Boundary terms in a cluster bound for the t–J model on a two-dimensional net with four-rings and two sites per cell at n = 5/6

Spin-½ electrons move on an infinite two-dimensional lattice with sites A and B in each cell, and the operators c are projected so that no site is doubly occupied. Each cell's bonds, with the far end's cell offset in brackets, are of two types:
  α: A–B, A–B(0,1)
  β: B–B(1,0), B–B(1,1)
Coordination numbers are 2 for A, and 6 for B.

  H = Σ_bonds [−t T_ij + J(S_i·S_j − (1/4) n_i n_j)],

with T_ij = Σ_σ (c†_iσ c_jσ + h.c.), n_i = n_i↑ + n_i↓ and S_i the spin at i. Here t = 1 and J = 0.4. There are n = 5/6 electrons per site, or 5/3 per cell, and e is the ground-state energy per site.

Take the cluster A00 B00 B01 A10 B10 B11 B21, with sites numbered 1 to 7 in that order. Sites are named by position, so B10 is site B of cell (1,0). Which equalities between the means of equivalent operators raise its lower bound on e most, starting from equal weights?

Bounds are rounded outwards (lower ones down, upper ones up). Gaps and percentages come from the printed numbers.

Averaging a ground state over the lattice's symmetries keeps its energy and gives equivalent terms equal means. So if a cluster operator h has the same total coefficient, for each type of term, as one cell of H − μ Σ n_i, then 2e − (5/3)μ = ⟨h⟩, which is at least the lowest level λ of h over all sectors of particle number and Sᶻ. Each bound has its own best μ, and a cluster's means refer to a mixture of the lowest states of h with the right density. The cluster has the bonds α 12 13 45 46, β 25 26 36 57 67. Equal weights give
  h = −0.5(T_12 + T_13 + T_45 + T_46) − 0.4(T_25 + T_26 + T_36 + T_57 + T_67) + 0.2(S_1·S_2 + S_1·S_3 + S_4·S_5 + S_4·S_6) − 0.05(n_1 n_2 + n_1 n_3 + n_4 n_5 + n_4 n_6) + 0.16(S_2·S_5 + S_2·S_6 + S_3·S_6 + S_5·S_7 + S_6·S_7) − 0.04(n_2 n_5 + n_2 n_6 + n_3 n_6 + n_5 n_7 + n_6 n_7) − μ[0.5(n_1 + n_4) + 0.2(n_2 + n_3 + n_5 + n_6 + n_7)],
and e ≥ −0.8861 at μ ≈ 1.98. The largest sector has 210 states. Some of the means that should agree are (uncertified)
  T_12 0.298, T_13 0.166, T_45 0.126, T_46 0.169;
  S_1·S_2 −0.186, S_1·S_3 −0.463, S_4·S_5 −0.309, S_4·S_6 −0.240;
  n_1 n_2 0.583, n_1 n_3 0.772, n_4 n_5 0.701, n_4 n_6 0.631;
  T_25 0.475, T_26 0.412, T_36 0.351, T_57 0.399, T_67 0.456;
  S_2·S_5 −0.109, S_2·S_6 −0.118, S_3·S_6 −0.116, S_5·S_7 −0.162, S_6·S_7 −0.046;
  n_2 n_5 0.432, n_2 n_6 0.414, n_3 n_6 0.545, n_5 n_7 0.509, n_6 n_7 0.441;
  n_1 0.913, n_4 0.950;
  n_2 0.661, n_3 0.850, n_5 0.744, n_6 0.673, n_7 0.748.

Upper bounds come from trial states. Uncorrelated sites, filled at random, have energy −5/36. A Fermi sea with one fixed spin direction on each site in a doubled cell (a net spin of 0.17 per site, densities that differ by up to 0.18 on equivalent sites) gives e ≤ −0.5496. Separate strips holding 7/8 of the bonds, in matrix-product states of bond dimension 120, give e ≤ −0.6589. A gap is the distance from a lower bound to −0.6589, relative to the energy −5/36 + 0.6589 ≈ 0.5200 gained over the uncorrelated sites.

If operators F and G are equivalent in the lattice, a multiple of F − G may be added to h, and the best one forces ⟨F⟩ = ⟨G⟩. We write S_ij = ½ c†_i σ c_j + h.c. (σ being the Pauli matrices). For the five types of operator whose means disagree most, among simple ones on up to three orbitals, imposing just the most violated relation gives
  S_1·S_2 − S_1·S_3, with mean 0.277: e ≥ −0.8843;
  n_6 T_23 − n_2 T_56, with mean 0.191: e ≥ −0.8838;
  n_3 − n_2, with mean 0.189: e ≥ −0.8823;
  n_1 n_3 − n_1 n_2, with mean 0.189: e ≥ −0.8823;
  n_4 T_23 − n_1 T_56, with mean 0.186: e ≥ −0.8843.
Each step below makes such trials and keeps the best, reoptimizing all coefficients. An arrow is a translation, and ~ another symmetry.
step | F | G | their sites | ⟨F⟩, ⟨G⟩ before | both after | lower bound | its rise as a share of the starting gap
1 | n_3 | n_2 | B01 → B00 | 0.850, 0.661 | 0.780 | −0.8823 | 1.7%
2 | n_4 T_67 | n_1 T_26 | A10 B11 B21 ~ A00 B00 B11 | 0.552, 0.279 | 0.305 | −0.8807 | 0.7%
3 | n_4 n_5 n_7 | n_1 n_3 n_6 | A10 B10 B21 ~ A00 B01 B11 | 0.608, 0.351 | 0.449 | −0.8777 | 1.3%
4 | n_6 T_23 | n_2 T_56 | B11 B00 B01 ~ B00 B10 B11 | 0.136, −0.116 | 0.016 | −0.8747 | 1.3%
5 | S_4·S_26 | S_1·S_36 | A10 B00 B11 ~ A00 B01 B11 | −0.001, −0.163 | −0.071 | −0.8717 | 1.3%
6 | T_36 | T_67 | B01 B11 → B11 B21 | 0.458, 0.321 | 0.424 | −0.8680 | 1.6%
7 | S_4·S_67 | S_4·S_57 | A10 B11 B21 ~ A10 B10 B21 | −0.011, −0.164 | −0.026 | −0.8664 | 0.7%
8 | S_4·S_56 | S_1·S_23 | A10 B10 B11 → A00 B00 B01 | 0.004, −0.125 | −0.070 | −0.8633 | 1.4%
9 | n_2 n_3 | n_5 n_6 | B00 B01 → B10 B11 | 0.608, 0.462 | 0.532 | −0.8588 | 2.0%
10 | S_4·S_5 | S_1·S_2 | A10 B10 → A00 B00 | −0.239, −0.361 | −0.341 | −0.8579 | 0.4%
11 | n_7 S_4·S_6 | n_2 S_4·S_5 | B21 A10 B11 ~ B00 A10 B10 | −0.163, −0.248 | −0.201 | −0.8566 | 0.6%
12 | S_4·S_6 | S_1·S_3 | A10 B11 → A00 B01 | −0.277, −0.358 | −0.318 | −0.8552 | 0.6%
13 | n_3 T_26 | n_6 T_25 | B01 B00 B11 ~ B11 B00 B10 | 0.350, 0.277 | 0.327 | −0.8545 | 0.3%
14 | n_1 S_2·S_6 | n_4 S_5·S_7 | A00 B00 B11 → A10 B10 B21 | −0.057, −0.110 | −0.080 | −0.8538 | 0.3%
15 | S_4·S_35 | S_1·S_35 | A10 B01 B10 ~ A00 B01 B10 | 0.089, 0.045 | 0.069 | −0.8533 | 0.2%

At step 6 the largest mismatch, 0.154 between S_1·S_5 and S_3·S_4, would have gained 0.0021, against 0.0037 for the one kept. Steps 2, 3, 4, 5, 7, 8, 9, 11, 13, 14 and 15 bring in operators that h did not contain. Rounded to three decimals, the final certificate, at μ = 1.908, adds to h
  0.213(n_3 − n_2) + 0.151(n_4 T_67 − n_1 T_26) + 0.03(n_4 n_5 n_7 − n_1 n_3 n_6) − 0.008(n_6 T_23 − n_2 T_56) + 0.065(S_4·S_26 − S_1·S_36) + 0.178(T_36 − T_67) + 0.048(S_4·S_67 − S_4·S_57) + 0.238(S_4·S_56 − S_1·S_23) + 0.047(n_2 n_3 − n_5 n_6) + 0.093(S_4·S_5 − S_1·S_2) + 0.032(n_7 S_4·S_6 − n_2 S_4·S_5) + 0.082(S_4·S_6 − S_1·S_3) + 0.044(n_3 T_26 − n_6 T_25) + 0.038(n_1 S_2·S_6 − n_4 S_5·S_7) + 0.043(S_4·S_35 − S_1·S_35).
With 0, 1, 2, … electrons the lowest levels are about 0.00, −1.79, −3.32, −4.42, −4.77, −4.887, −4.887, −4.863. The proved minimum gives e ≥ [−4.8867 + 1.908 × 5/3]/2 ≥ −0.8534. A separate certificate, not shown, has less rounded coefficients, and its own minimum over all particle numbers gives −0.8533.

Optimizing the weights of H's terms imposes 26 relations and gives −0.8539. Whole families add to that:
family | more relations | lower bound | share of that gap closed
+ S_k·S_ij | 50 | −0.8478 | 3.1%
+ n_k S_i·S_j | 50 | −0.8489 | 2.6%
+ n_k T_ij | 50 | −0.8503 | 1.8%
+ T_ij | 4 | −0.8530 | 0.5%
+ S_i·S_j | 4 | −0.8532 | 0.4%
+ n_i n_j | 4 | −0.8536 | 0.2%
+ n_k n_i n_j | 15 | −0.8536 | 0.2%
+ the families on up to two orbitals together | 12 | −0.8526 | 0.7%
The single families' largest mismatches at the optimized weights are S_3·S_56 0.071 against S_5·S_23 0.022; n_5 S_2·S_4 0.037 against n_5 S_4·S_7 −0.007; n_6 T_23 −0.030 against n_2 T_56 −0.127; T_23 0.009 against T_56 −0.081; S_2·S_4 0.006 against S_4·S_7 −0.050; n_1 n_6 0.681 against n_4 n_7 0.677; n_1 n_2 n_6 0.454 against n_4 n_5 n_7 0.450.

The gap 0.1937 of the bound −0.8526 splits among the terms of H by the difference of their uncertified means:
term | coefficient per site | mean in the bound | in the best trial state | part of the gap
T_ij on α bonds | −1 | 0.1843 | 0.2128 | −0.029
S_i·S_j on α bonds | 0.4 | −0.3124 | −0.2179 | 0.038
n_i n_j on α bonds | −0.1 | 0.6764 | 0.6810 | −0.0005
T_ij on β bonds | −1 | 0.3896 | 0.2191 | 0.171
S_i·S_j on β bonds | 0.4 | −0.0903 | −0.0376 | 0.021
n_i n_j on β bonds | −0.1 | 0.4995 | 0.5680 | −0.007

Result: −0.8478 ≤ e ≤ −0.6589, a gap of 36%. The lower bound comes from adding the family S_k·S_ij, by a separate certificate that is not shown. The best mean-field energy found, −0.5496, is too high by 0.1093 to 0.2982.